Bounds on the spin states of a linear bridge between formally t₂g¹ and t₂g⁴ ions

The cluster has eight orbitals and nine electrons, with model parameters in eV:
- ion A: orbitals xz, yz and xy at ε = 2.5; U = 3, J = 0.5
- ligand L: orbitals x and y at ε = 0; no interaction
- ion B: orbitals xz, yz and xy at ε = −3.5; U = 3, J = 0.5
Each atom has Σ εᵢnᵢ + U Σ nᵢ↑nᵢ↓, plus Kanamori's (U − 5J/2)nᵢnⱼ − 2J Sᵢ·Sⱼ + J(c†ᵢ↑c†ᵢ↓cⱼ↓cⱼ↑ + h.c.) for each pair of its orbitals. The hopping −t Σσ (c†ᵢσ cⱼσ + h.c.) has t = 0.9 for A(xz)–L(x), A(yz)–L(y), B(xz)–L(x) and B(yz)–L(y).

E(S) is this finite model's lowest energy with total spin S. Which spin is lowest, and how much of the Hilbert space does a proof need?

Bounds are rounded outwards (lower ones down, upper ones up, after a tiny safety margin that can shift even round values). Unless stated otherwise, differences and percentages come from the printed numbers.

Write n(s) for an atom with n electrons and spin s. The atomic multiplets used below are
- A: 1(1/2) at 2.5; 2(1) at 6.5; 2(0) at 7.5; 3(3/2) at 12
- L: 0 for any filling
- B: 3(1/2) at −4.5 and −3.5; 4(1) at −2.5; 4(0) at −1.5; 5(1/2) at 2.5

Sort the states of spin S into classes by the multiplet on each atom. If a state's parts have lengths xₖ, then ⟨H⟩ ≥ Σ fₖxₖ² − 2Σ τₖₗxₖxₗ, where fₖ is class k's atomic energy and τₖₗ, for l < k, is the norm of the hopping between two classes. So this comparison matrix's lowest eigenvalue bounds E(S) from below. H also conserves the parity of the electron count in each of {A(xz), L(x), B(xz)}, {A(yz), L(y), B(yz)}, A(xy) and B(xy), so each parity sector can have its own matrix, and E(S) is at least the least of their bounds. Numerically a lowest state lies in (odd, odd, odd, even) for S = 1/2 and 3/2. There the matrix has 84 classes for S = 1/2 and 62 classes for S = 3/2, of which the table lists the main ones.

class | A L B | f | τ to earlier rows, S = 1/2 | τ to earlier rows, S = 3/2 | x² at the bound, S = 3/2 | true weight
1 | 1(1/2) 4(0) 4(1) | 0 | – | – | 0.732 | 0.794
2 | 1(1/2) 4(0) 4(0) | 1 | – | no such state | – | –
3 | 2(1) 4(0) 3(1/2) | 2 | – | – | 0.018 | 0.007
4 | 2(0) 4(0) 3(1/2) | 3 | – | no such state | – | –
5 | 2(1) 4(0) 3(1/2) | 3 | – | – | 0.009 | 0.003
6 | 2(1) 3(1/2) 4(1) | 4 | 1.56 to 1, 0.779 to 3, 0.779 to 5 | 1.56 to 1, 0.779 to 3, 0.779 to 5 | 0.142 | 0.114
7 | 1(1/2) 3(1/2) 5(1/2) | 5 | 1.27 to 1, 1.27 to 2 | 1.27 to 1 | 0.044 | 0.045
8 | 2(0) 3(1/2) 4(1) | 5 | 0.900 to 1, 0.779 to 4 | 0.900 to 1 | 0.022 | 0.022
9 | 2(1) 3(1/2) 4(0) | 5 | 1.56 to 2, 1.01 to 3, 0.687 to 5 | 1.01 to 3, 0.687 to 5 | 0.004 | 0.0007
10 | 2(0) 3(1/2) 4(0) | 6 | 0.900 to 2, 1.01 to 4 | no such state | – | –
11 | 2(1) 2(0) 5(1/2) | 9 | 1.35 to 6, 1.10 to 7, 0.900 to 9 | 1.35 to 6, 1.10 to 7, 0.900 to 9 | 0.007 | 0.004
12 | 2(1) 2(1) 5(1/2) | 9 | 0.900 to 6, 1.10 to 7, 1.19 to 9 | 0.900 to 6, 0.900 to 7, 1.19 to 9 | 0.004 | 0.002
13 | 3(3/2) 2(1) 4(1) | 9.5 | 1.47 to 6 | 1.47 to 6 | 0.004 | 0.003
14 | 2(0) 2(0) 5(1/2) | 10 | 1.10 to 7, 1.35 to 8, 0.900 to 10 | no such state | – | –
the rest | … | … | … | … | 0.014 | 0.005

With their entries unrounded, the whole matrices' lowest eigenvalues are at least −1.321 and −1.155. Next, keep all states below a cut in f. Alone they give an upper bound. Keeping their coupling to the rest, whose own block is replaced by floors from its comparison matrix, gives a lower bound. For S = 3/2 the cuts keep 12, 32, 156, 382 and 709 of 1344 states. The last row is a verified diagonalization, and the others took 64 s in all.

method | E(1/2) | E(3/2)
classes by charge alone | ≥ −1.577 | ≥ −1.519
classes by multiplet | ≥ −1.867 | ≥ −1.658
classes by multiplet and parity | ≥ −1.478 | ≥ −1.444
cut at 1 eV | [−1.478, 0.001] | [−1.444, 0.001]
cut at 3 eV | [−1.478, 0.001] | [−1.444, 0.001]
cut at 6 eV | [−1.162, −0.916] | [−1.201, −0.922]
cut at 10 eV | [−1.059, −0.966] | [−1.055, −0.991]
cut at 16 eV | [−1.029, −1.023] | [−1.043, −1.039]
all states | [−1.0271, −1.0270] | [−1.0421, −1.0420]

For S = 3/2 the multiplet bound in the sector shown misses the last row's upper end by 0.113 eV, or 11% of |E(3/2)|, which measures the gain from hopping. Making the true state's couplings between classes all negative accounts for <0.1% of the unrounded slack; that part is interference around loops of classes. Finer classes needn't help: for S = 1/2 and 3/2, splitting the charge classes by multiplet lowers the bound. The ground state is a quartet, as the same diagonalization puts the spins not shown at or above −0.29 eV, and the doublet is 14.9 to 15.1 meV higher. Given its upper bound, the rows down to the cut at 16 eV already exclude the other spin shown. Comparing the bounds by multiplet and parity with each other would wrongly favour S = 1/2.

With every hopping scaled, the bound by multiplet and parity and a Lanczos vector give these brackets.

factor | E(1/2) | E(3/2) | width/|E(3/2)|
0.25 | [−0.0692, −0.0680] | [−0.06858, −0.06811] | 0.69%
0.5 | [−0.288, −0.268] | [−0.2792, −0.2697] | 3.5%
1.5 | [−3.611, −2.178] | [−3.473, −2.233] | 56%
2 | [−6.300, −3.632] | [−6.012, −3.750] | 60%